The Neumann gap of a polyomino of 21 squares

· · A B C D E ·
· · · F G · H I
· J K L M · N O
· P Q R · · · S
T U · · · · · ·

With ∂ψ/∂n = 0 on the boundary of these 21 unit squares, the continuum −∇² has λ₁ = 0. Bound λ₂. Does the Payne–Weinberger bound for convex regions survive?

Bounds are rounded outwards (lower ones down, upper ones up). Widths and ratios come from the printed bounds.

Let m be the mean of ψ on a square. Over adjacent pairs, Σ(m − m′)² ≤ ∫|∇ψ|², and the variance within the squares is at most ∫|∇ψ|²/π². Adding the variances between and within them gives 1/λ₂ ≤ 1/a + 1/π², where a is the gap of the squares' graph Laplacian.

Dropping CG, LM, NO, PQ and QR leaves a tree. Join every pair of squares by its path. By Cauchy–Schwarz, 21/a is at most the largest total length of the paths through one link.

link | smaller side | sizes | each side's summed distances to it | total length
BF | ABCDEHINOS | 10, 11 | 34, 29 | 10×11 + 11×34 + 10×29 = 774
BC | CDEHINOS | 8, 13 | 25, 41 | 8×13 + 13×25 + 8×41 = 757
CD | DEHINOS | 7, 14 | 18, 54 | 7×14 + 14×18 + 7×54 = 728
FL | JKLPQRTU | 8, 13 | 18, 47 | 8×13 + 13×18 + 8×47 = 714
DE | EHINOS | 6, 15 | 12, 68 | 6×15 + 15×12 + 6×68 = 678
KL | JKPQTU | 6, 15 | 11, 61 | 6×15 + 15×11 + 6×61 = 621
EH | HINOS | 5, 16 | 7, 83 | 5×16 + 16×7 + 5×83 = 607
JK | JPTU | 4, 17 | 6, 77 | 4×17 + 17×6 + 4×77 = 478
HI | IOS | 3, 18 | 3, 100 | 3×18 + 18×3 + 3×100 = 408
JP | PTU | 3, 18 | 3, 94 | 3×18 + 18×3 + 3×94 = 390
IO | OS | 2, 19 | 1, 118 | 2×19 + 19×1 + 2×118 = 293
PU | TU | 2, 19 | 1, 112 | 2×19 + 19×1 + 2×112 = 281
FG | GM | 2, 19 | 1, 70 | 2×19 + 19×1 + 2×70 = 197
OS | S | 1, 20 | 0, 137 | 20 + 137 = 157
TU | T | 1, 20 | 0, 131 | 20 + 131 = 151
HN | N | 1, 20 | 0, 105 | 20 + 105 = 125
GM | M | 1, 20 | 0, 89 | 20 + 89 = 109
KQ | Q | 1, 20 | 0, 86 | 20 + 86 = 106
LR | R | 1, 20 | 0, 77 | 20 + 77 = 97
AB | A | 1, 20 | 0, 73 | 20 + 73 = 93

So a ≥ 7/258 and λ₂ ≥ 0.0270. The full Laplacian has the diagonal (1, 3, 3, 2, 2, 3, 3, 3, 2, 2, 3, 4, 2, 2, 3, 3, 3, 2, 1, 1, 2). With 0.0534 taken off it, the pivots are 0.947, 1.89, 2.42, 1.53, 1.29, 2.25, 1.61, 2.12, 1.48, 1.95, 2.43, 2.87, 0.646, 1.29, 0.867, 2.29, 1.69, −0.021, 6.50, 0.947, 0.0012. Only R's is negative, so a > 0.0534 and λ₂ ≥ 0.0531. From above, try a bilinear ψ with these corner values:

  ·   ·  −4  −4  −1   4  11  15   ·
  ·   ·  −4  −4  −3   2  14  18  21
  · −14 −13  −9  −6  −5  20  21  22
  · −15 −14 −11  −9  −7  22  23  23
−17 −16 −15 −12 −11   ·   ·  24  24
−17 −17 −16   ·   ·   ·   ·   ·   ·

Summed from A to U, ∫|∇ψ|² = (0 + 34 + 174 + 568 + 150 + 124 + 220 + 168 + 52 + 12 + 88 + 76 + 52 + 30 + 16 + 12 + 60 + 28 + 6 + 4 + 12)/6 = 943/3, ∫ψ² = (576 + 340 + 96 + 2440 + 7644 + 1150 + 430 + 12072 + 15154 + 7062 + 5014 + 2794 + 1666 + 16656 + 17830 + 8106 + 6114 + 4174 + 19884 + 10102 + 9222)/36 = 74263/18 and ∫ψ = 1/2. Without its mean, ψ gives λ₂ ≤ 0.0762. On triangles of diameter h, Crouzeix–Raviart elements with Liu's correction, and conforming linear ones, give these lower and upper bounds:

h | edges | lower | upper | width/upper | time
1 | 143 | 0.0601 | 0.0765 | 21% | 10 ms
1/2 | 538 | 0.0640 | 0.0706 | 9.3% | 30 ms
1/4 | 2084 | 0.0658 | 0.0684 | 3.8% | 50 ms
1/8 | 8200 | 0.0665 | 0.0676 | 1.6% | 0.4 s (also bounding λ₃ to λ₆)

The farthest corners are 8 apart across and 4 in height. For a convex region, Payne and Weinberger would give λ₂ ≥ π²/80 = 0.123. Here that is false: it is 1.82 times the upper bound 0.0676, and the bilinear trial state already refutes it.